Solvable potentials from below for a quartic potential on the half-line

A particle on the half-line x > 0, with ψ(0) = 0, has H = −d²/dx² + V with V = 9x⁴ (ħ²/2m = 1). E₀ < E₁ < … are its levels. Bound the first levels from below, each by its own solvable potential, and enclose the spacing E₁ − E₀.

Bounds are rounded outwards (lower ones down, upper ones up). Percentages and bounds on E₁ − E₀ come from the rounded numbers as printed.

Writing ψ = xf(x) makes f a radial function in 3 dimensions, with ∇²f = f″ + 2f′/x and weight x².

By the min–max principle, V ≥ V₀ + C everywhere puts each level at least C above the matching level of V₀. The best V₀ can differ for each n.

Level n = 0. The harmonic potential V₀ = 9x² has levels eₙ = 3(4n + 3). Since
  V − V₀ + 9/4 = 9x⁴ − 9x² + 9/4 = 9(x² − 1/2)² ≥ 0
min–max gives E₀ ≥ 9 − 9/4 = 27/4.

Level n = 1. The harmonic potential V₀ = 16x² has levels eₙ = 4(4n + 3). Since
  V − V₀ + 64/9 = 9x⁴ − 16x² + 64/9 = 9(x² − 8/9)² ≥ 0
min–max gives E₁ ≥ 28 − 64/9 = 188/9.

Level n = 2. The harmonic potential V₀ = 25x² has levels eₙ = 5(4n + 3). Since
  V − V₀ + 139/8 = 9x⁴ − 25x² + 139/8 = 9(x² − 25/18)² + 1/72 ≥ 0
min–max gives E₂ ≥ 55 − 139/8 = 301/8.

Upper bounds. The eigenvalues of H on any two-dimensional subspace, its Ritz values, lie above E₀ and E₁ in turn. Take φ = e^(−9x²/4) and the orthogonal χ = (x² − 1/3)φ. Matrix elements are taken as (g, Hh) = ∫(g′h′ + Vgh). Averaging over the normalized φ², ⟨xⁿ⁺²⟩/⟨xⁿ⟩ = (n + 3)/9, so ⟨x²⟩ = 1/3, ⟨x⁴⟩ = 5/27, ⟨x⁶⟩ = 35/243 and ⟨x⁸⟩ = 35/243. Then
  (φ, Hφ) = ⟨9x⁴ + 81x²/4⟩ = 5/3 + 27/4 = 101/12
  (φ, Hχ) = ⟨9x⁶ + 69x⁴/4 − 63x²/4⟩ = 35/27 + 115/36 − 21/4 = −41/54
  (χ, Hχ) = ⟨9x⁸ + 57x⁶/4 − 61x⁴/2 + 49x²/4⟩ = 35/27 + 665/324 − 305/54 + 49/12 = 289/162
  ‖χ‖² = ⟨x⁴ − 2x²/3 + 1/9⟩ = 5/27 − 2/9 + 1/9 = 2/27
The Ritz values solve (E − 101/12)(E − 289/12) = 1681/216, so E₀ ≤ 65/4 − √((47/6)² + 1681/216) = 65/4 − √89610/36 < 8.0 and E₁ ≤ 65/4 + √((47/6)² + 1681/216) = 65/4 + √89610/36 < 24.6.

So 6.7 ≤ E₀ ≤ 8.0 and 20.8 ≤ E₁ ≤ 24.6, which gives 12.8 ≤ E₁ − E₀ ≤ 17.9. Numerically (not certified) the levels are 7.90, 24.22 and 44.18, so the lower bounds 6.7, 20.8 and 37.6 miss by 7.4%, 21% and 40% of the first spacing.